Sobolev-type inequalities for a three-term power-law potential in four dimensions

(a) A particle in four dimensions has H = −∇² + V with V = r²/2 + 2r − 16/r (ħ²/2m = 1). E₀ is its lowest energy with angular momentum ℓ = 1. Bound E₀ from below by integrals over the classically allowed region.
(b) As in (a), with V = r²/2 + 4r − 16/r.

Bounds are rounded outwards (lower ones down, upper ones up), and integrals are rounded up. Gaps and percentages come from the rounded numbers as printed.

(a) Writing ψ = rYf(r), with Y a spherical harmonic, makes f a radial function in 6 dimensions, with ∇²f = f″ + 5f′/r and weight r⁵.

On the line, a well −v binds with energy at most κ², where κ^(2p − 1) = Cₚ∫vᵖ, C₁ = 1/2, C₂ = 3/16 and C₃ = 5/36 (Keller's sharp form of Sobolev's inequality). In the variable ln r, H ≥ μ says that the well r²(μ − V) binds with κ ≤ 2. V increases, so for μ = V(R) it is enough that Cₚ∫r^(2p − 1)(μ − V)ᵖ dr over (0, R) is at most 2^(2p − 1).

With r = Rs, μ − V = a(1 − s²) + b(1 − s) + k(1/s − 1), where a = R²/2, b = 2R and k = 16/R. Let Iₚ = ∫r^(2p − 1)(μ − V)ᵖ over (0, R).

I₁ = R²(a/4 + b/6 + k/2) = R⁴/8 + R³/3 + 8R. At R = 0.49, with each term rounded up, that is at most 0.008 + 0.04 + 3.92 = 3.968, within the allowed 4, so E₀ ≥ (1/2)·0.49² + 2·0.49 − 16/0.49 > −31.554.

I₂ = R⁴(a²/24 + 11ab/210 + ak/10 + b²/60 + bk/15 + k²/12) = R⁸/96 + 11R⁷/210 + R⁶/15 + 4R⁵/5 + 32R⁴/15 + 64R²/3. At R = 1.25, with each term rounded up, that is at most 0.07 + 0.25 + 0.26 + 2.45 + 5.21 + 33.34 = 41.58, within the allowed 128/3, so E₀ ≥ (1/2)·1.25² + 2·1.25 − 16/1.25 = −1523/160 > −9.519.

I₃ = R⁶(a³/120 + 71a²b/4620 + 11a²k/420 + ab²/105 + abk/30 + 9ak²/280 + b³/504 + 3b²k/280 + 3bk²/140 + k³/60) = R¹²/960 + 71R¹¹/9240 + 2R¹⁰/105 + 38R⁹/315 + 8R⁸/15 + 24R⁷/35 + 144R⁶/35 + 384R⁵/35 + 1024R³/15. At R = 1.31, with each term rounded up, that is at most 0.1 + 0.2 + 0.3 + 1.4 + 4.7 + 4.6 + 20.8 + 42.4 + 153.5 = 228, within the allowed 1152/5, so E₀ ≥ (1/2)·1.31² + 2·1.31 − 16/1.31 > −8.736.

Upper bound. The mean energy of any trial state is at least E₀. The state f = e^(−ar) has ⟨rⁿ⁺¹⟩/⟨rⁿ⟩ = (n + 6)/(2a), and kinetic energy a². So ⟨H⟩ = a² + 21/(4a²) + 6/a − 32a/5, which has a minimum near a = 3.55, and a = 7/2 gives E₀ ≤ 49/4 + 3/7 + 12/7 − 112/5 = −1121/140 < −8.007.

So −8.736 ≤ E₀ ≤ −8.007, a gap of 5.8% of the kinetic energy (12.6). Numerically (uncertified) E₀ ≈ −8.0350. On the same scale the lower bounds −31.554, −9.519 and −8.736 miss it by 187%, 12% and 5.6%, and the upper by 0.22%.

(b) With r = Rs, μ − V = a(1 − s²) + b(1 − s) + k(1/s − 1), where a = R²/2, b = 4R and k = 16/R.

I₁ = R²(a/4 + b/6 + k/2) = R⁴/8 + 2R³/3 + 8R. At R = 0.45, with each term rounded up, that is at most 0.006 + 0.061 + 3.6 = 3.667, within the allowed 4, so E₀ ≥ (1/2)·0.45² + 4·0.45 − 16/0.45 > −33.655.

I₂ = R⁴(a²/24 + 11ab/210 + ak/10 + b²/60 + bk/15 + k²/12) = R⁸/96 + 11R⁷/105 + 4R⁶/15 + 4R⁵/5 + 64R⁴/15 + 64R²/3. At R = 1.19, with each term rounded up, that is at most 0.05 + 0.36 + 0.76 + 1.91 + 8.56 + 30.22 = 41.86, within the allowed 128/3, so E₀ ≥ (1/2)·1.19² + 4·1.19 − 16/1.19 > −7.978.

I₃ = R⁶(a³/120 + 71a²b/4620 + 11a²k/420 + ab²/105 + abk/30 + 9ak²/280 + b³/504 + 3b²k/280 + 3bk²/140 + k³/60) = R¹²/960 + 71R¹¹/4620 + 8R¹⁰/105 + 73R⁹/315 + 16R⁸/15 + 96R⁷/35 + 144R⁶/35 + 768R⁵/35 + 1024R³/15. At R = 1.235, with each term rounded up, that is at most 0.1 + 0.2 + 0.7 + 1.6 + 5.8 + 12.1 + 14.6 + 63.1 + 128.6 = 226.8, within the allowed 1152/5, so E₀ ≥ (1/2)·1.235² + 4·1.235 − 16/1.235 > −7.253.

Upper bound. The state f = e^(−ar) has ⟨rⁿ⁺¹⟩/⟨rⁿ⟩ = (n + 6)/(2a), and kinetic energy a². So ⟨H⟩ = a² + 21/(4a²) + 12/a − 32a/5, which has a minimum near a = 3.73, and a = 11/3 gives E₀ ≤ 121/9 + 189/484 + 36/11 − 352/15 < −6.358.

A more flexible state does better. Take f = (1 + 3r/2)φ with φ = e^(−9r/2), so that f′/φ = −27r/4 − 3. Averaging over the normalized φ², ⟨rⁿ⁺¹⟩/⟨rⁿ⟩ = (n + 6)/9, so ⟨1/r⟩ = 9/5, ⟨r⟩ = 2/3, ⟨r²⟩ = 14/27, ⟨r³⟩ = 112/243 and ⟨r⁴⟩ = 112/243. Then
  norm = ⟨9r²/4 + 3r + 1⟩ = 7/6 + 2 + 1 = 25/6
  kinetic = ⟨729r²/16 + 81r/2 + 9⟩ = 189/8 + 27 + 9 = 477/8
  potential = ⟨9r⁴/8 + 21r³/2 + 25r²/2 − 32r − 48 − 16/r⟩ = 14/27 + 392/81 + 175/27 − 64/3 − 48 − 144/5 = −34949/405
and E₀ ≤ (477/8 − 34949/405)/(25/6) < −6.400.

So −7.253 ≤ E₀ ≤ −6.400, a gap of 6.2% of the kinetic energy (13.8). Numerically (uncertified) E₀ ≈ −6.4111. On the same scale the lower bounds −33.655, −7.978 and −7.253 miss it by 197%, 11% and 6.1%, and the upper bounds −6.358 and −6.400 by 0.38% and 0.080%.